The second electron miniband of a GaAs/AlGaAs superlattice with four layers in 14.5 nm

At zero in-plane momentum, an electron's envelope u(z) has H = −(d/dz) p (d/dz) + V, with p = (38.1/m) meV nm² for a relative mass m. These model layers repeat without end:

layer | material | d (nm) | V (meV) | m
1 | Al0.3Ga0.7As | 2.5 | 250 | 0.092
2 | GaAs | 4 | 0 | 0.067
3 | Al0.2Ga0.8As | 3 | 165 | 0.084
4 | Al0.1Ga0.9As | 5 | 85 | 0.075

Enclose miniband 2 for all Bloch vectors, in meV.

All bounds are rounded outwards (lower ones down, upper ones up). Widths, gaps and percentages come from the printed bounds.

A free (Neumann) cut lets u jump, so it can only lower the levels. A hard (Dirichlet) one forces u = 0, and can only raise them. Neither leaves any dependence on the Bloch vector. Cutting all four interfaces leaves boxes with levels V + p(jπ/d)², from j = 0 if free and j = 1 if hard. Here p ≈ 414.13, 568.7, 453.6, 508.0 and pπ²/d² ≈ 654.0, 350.8, 497.4, 200.6. Rounded outwards, the free levels start 0, 85, 165 and the hard ones 286, 351, 663.

Cutting through the middles of layers 1 and 3 leaves two wells.

between layers | lowest free levels ≥ | lowest hard levels ≤
1 and 3 | 65.7, 258.9 | 122.3, 498.5
3 and 1 | 118.5, 239.6 | 168.5, 421.6

Sorted, these put miniband 2 in [118.5, 168.5] and miniband 3 above 239.6, which proves a gap between them.

Each level is certified by a count. A layer's solution with end values u and w gives ⟨H − E⟩ = a(u² + w²) − 2buw, where q = √(|E − V|/p), a = pq cot qd and b = pq/sin qd (hyperbolic if E < V). Adding these forms gives an exact Schur complement, a cyclic matrix in which neighbouring interfaces couple by −b (the last by +b if u is antiperiodic). So the levels below E number Σ ⌊qd/π⌋, over layers with E > V, plus that matrix's negative pivots (Wittrick–Williams).

By Floquet theory the bottom of miniband 2 is the second antiperiodic level. At E = 137.6, with p and q unrounded in the later columns:

layer | E − V | q | qd | a | b
1 | −112.4 | 0.5210 | 1.302 | 250.190 | 126.675
2 | 137.6 | 0.4919 | 1.968 | −117.225 | 303.297
3 | −27.4 | 0.2458 | 0.737 | 177.646 | 138.312
4 | 52.6 | 0.3218 | 1.609 | −6.233 | 163.584

From the interface before layer 1, the diagonal is 243.957, 132.965, 60.421, 171.413 and the corner entry 163.584. These rounded entries have pivots 244, 67.2, −1309, 0.25, of the same signs as the exact ones, so the count is 0 + 1 = 1 and the bottom is above 137.6.

The top of miniband 2 is the second periodic level. At E = 155.9:

layer | E − V | q | qd | a | b
1 | −94.1 | 0.4767 | 1.192 | 237.52 | 132.09
2 | 155.9 | 0.5236 | 2.094 | −171.90 | 343.81
3 | −9.1 | 0.1416 | 0.425 | 160.18 | 146.73
4 | 70.9 | 0.3736 | 1.868 | −58.11 | 198.48

From the interface before layer 1, the diagonal is 179.41, 65.62, −11.72, 102.07 and the corner entry −198.48. These rounded entries have pivots 179, −31.6, 3725, −0.29, of the same signs as the exact ones, so the count is 0 + 2 = 2 and the top is below 155.9.

Bisecting on the same count gives the levels for each choice of cut:

cut at | bottom ≥ | top ≤ | excess over the last row's width | time
every interface | 85 | 351 | 1357% | –
every barrier | 118.5 | 168.5 | 174% | 0.2 s
middle of layer 1 only | 133.7 | 157.1 | 28% | 56 ms on average
middle of layer 2 only | 93 | 245 | 732% | –
middle of layer 3 only | 125.8 | 159.7 | 86% | –
middle of layer 4 only | 136 | 244 | 491% | –
no cut | 137.62 | 155.88 | – | 49 ms

The free cut in layer 3 loses about 12 at the bottom. Adding γu² just after it and subtracting γu² just before it changes nothing in the uncut crystal, but makes the bound 135.05 at γ = 110, 137.62 at γ = 220 and 127.68 at γ = 430 meV nm. These γ are chosen from the uncut crystal's edge state, as about half, once and twice its p(du/dz)/u ≈ 216 there.

With no cut, the bottom is also at most 137.63 and the top at least 155.87, so the width lies in [18.24, 18.26]. Miniband 1 ends in [86.70, 86.71], so the gap below lies in [50.91, 50.93]. Miniband 3 starts in [248.19, 248.20], so the gap above lies in [92.31, 92.33].